Glauber dynamics of the Ising ferromagnet in a field on the Lieb lattice

Every site of the Lieb lattice (each corner site has 4 neighbours; each edge site has 2 neighbours) has a spin + or −. A configuration's weight has a factor 2 per bond with equal spins and 5 per +. At rate 1 each site is redrawn given the rest. Bound the generator's least nonzero decay rate Δ, for all large periodic systems whose sides are multiples of 6 cells.

All bounds and ranges are rounded outwards (lower limits down, upper ones up). The percentage width comes from the printed bounds.

Dobrushin's bound. A one-site difference between two coupled copies heals at rate 1. It spreads to a neighbour no faster than its influence, the total variation by which it changes that neighbour's law. So Δ ≥ 1 − Σ influence. Throughout, outside neighbours are treated as independent, even if shared or adjacent, which only adds cases. A site's law, as one neighbour (the partner) changes, with one row for each value of its odds:
other neighbours | odds +:− without the partner | P(+) if the partner is +, − | influence
corner site:
+++ | 40:1 | 80/81, 20/21 | 20/567
++− | 10:1 | 20/21, 5/6 | 5/42
+−− | 5:2 | 5/6, 5/9 | 5/18
−−− | 5:8 | 5/9, 5/21 | 20/63
edge site:
+ | 10:1 | 20/21, 5/6 | 5/42
− | 5:2 | 5/6, 5/9 | 5/18
Here weighting corner and edge sites 4:3 multiplies each term by the neighbour's weight over the site's, and 1 − max(3·5/18, (8/3)·20/63) gives Δ ≥ 29/189.

Pairs. Minus the generator is a sum H of projectors hₓ = 1 − (conditional average over site x), which commute unless adjacent, so H² ≥ H + Σ{h,h′} over bonds. Also {h,h′} ≥ −c(th + h′/t) for any t > 0, with c the two sites' maximal correlation given the rest. The largest distinct values:
their odds without each other | joint weights | c²
40:1, 5:2 | [[400,80], [5,4]] | 1200²/(480·9·405·84) = 50/5103
10:1, 10:1 | [[100,5], [5,1]] | 75²/(105·6·105·6) = 25/1764
10:1, 5:2 | [[100,20], [5,4]] | 300²/(120·9·105·24) = 25/756
5:2, 5:2 | [[25,5], [5,4]] | 75²/(30·9·30·9) = 25/324
5:8, 10:1 | [[100,5], [80,16]] | 1200²/(105·96·180·21) = 50/1323
5:8, 5:2 | [[25,5], [20,16]] | 300²/(30·36·45·21) = 50/567
So c ≤ 0.297. Then weighting corner and edge sites 17:12 multiplies each term by the neighbour's weight over the site's, and 1 − max((48/17)·0.297, (17/6)·0.297) gives Δ ≥ 0.1585.

The coefficient of h may depend on the other sites, which h leaves alone. An exact check shows {h,h′} + ah + a′h′ ≥ 0 with these a, listed by the site's odds without its partner, for partner +, −:
corner site: 40:1 → 0.13, −0.09; 10:1 → 0.2, −0.07; 5:2 → 0.33, 0.04; 5:8 → 0.42, 0.13
edge site: 10:1 → 0.26, 0.06; 5:2 → 0.46, 0.26
Over its bonds, a site's a add up, for example, to 4·0.13 = 0.52 amid ++++ (corner); −0.09 + 3·0.2 = 0.51 amid +++− (corner); −2·0.07 + 2·0.33 = 0.52 amid ++−− (corner); 3·0.04 + 0.42 = 0.54 amid +−−− (corner); 2·0.26 = 0.52 amid ++ (edge); 0.06 + 0.46 = 0.52 amid +− (edge); 2·0.26 = 0.52 amid −− (edge). The largest possible sum is 0.54, so Δ ≥ 0.46.

Clusters. A semidefinite program shares the products in H² among the bonds and the connected sets of k sites, so that each set's Σb{h,h′} + Σah is ≥ 0 for every boundary. Then Δ ≥ 1 − Σa, summed over the sets that contain a site.
k | shapes | boundary cases | Δ ≥ (each a constant) | Δ ≥ (each a depends on the neighbours) | unknowns in the latter | seconds
2 | 1 | 8 | 0.160 | 0.497 | 12 | 0.01
3 | 2 | 27 | 0.281 | 0.633 | 40 | 0.04
4 | 2 | 40 | 0.352 | 0.698 | 60 | 0.3
5 | 4 | 88 | 0.510 | 0.749 | 110 | 3
Without the positive products of non-neighbours, k = 5 gives 0.547.

Upper bound. Δ ≤ ⟨H²⟩/⟨H⟩ for any test function. Take Σεₓuₓ, with u = 1, −1 on +, − and ε of one sign, of size 2:1 on corner and edge sites. With dₓ = hₓuₓ, the ratio is 1 + 2Σ_bonds Re(ε*ε′)⟨dd′⟩/Σ_sites |ε|²⟨d²⟩. Each average lies between its extremes over all boundary conditions of a surrounding patch:
patch | ⟨d²⟩ corner | ⟨d²⟩ edge | ⟨dd′⟩ | Δ ≤
6 sites (0.01 s) | 0.079 to 0.175 | 0.194 to 0.383 | −0.0354 to −0.0096 | 0.896
10 sites (0.01 s) | 0.08 to 0.121 | 0.197 to 0.215 | −0.0184 to −0.0098 | 0.829
14 sites (0.03 s) | 0.08 to 0.106 | 0.197 to 0.207 | −0.0145 to −0.0099 | 0.811
20 sites (1 s) | 0.081 to 0.0849 | 0.197 to 0.201 | −0.0113 to −0.0099 | 0.787
Per cell, the last is 1 + (−16·0.0099)/(4·0.0849 + 2·0.201). So 0.749 ≤ Δ ≤ 0.787, a width of 4.8% of the upper bound.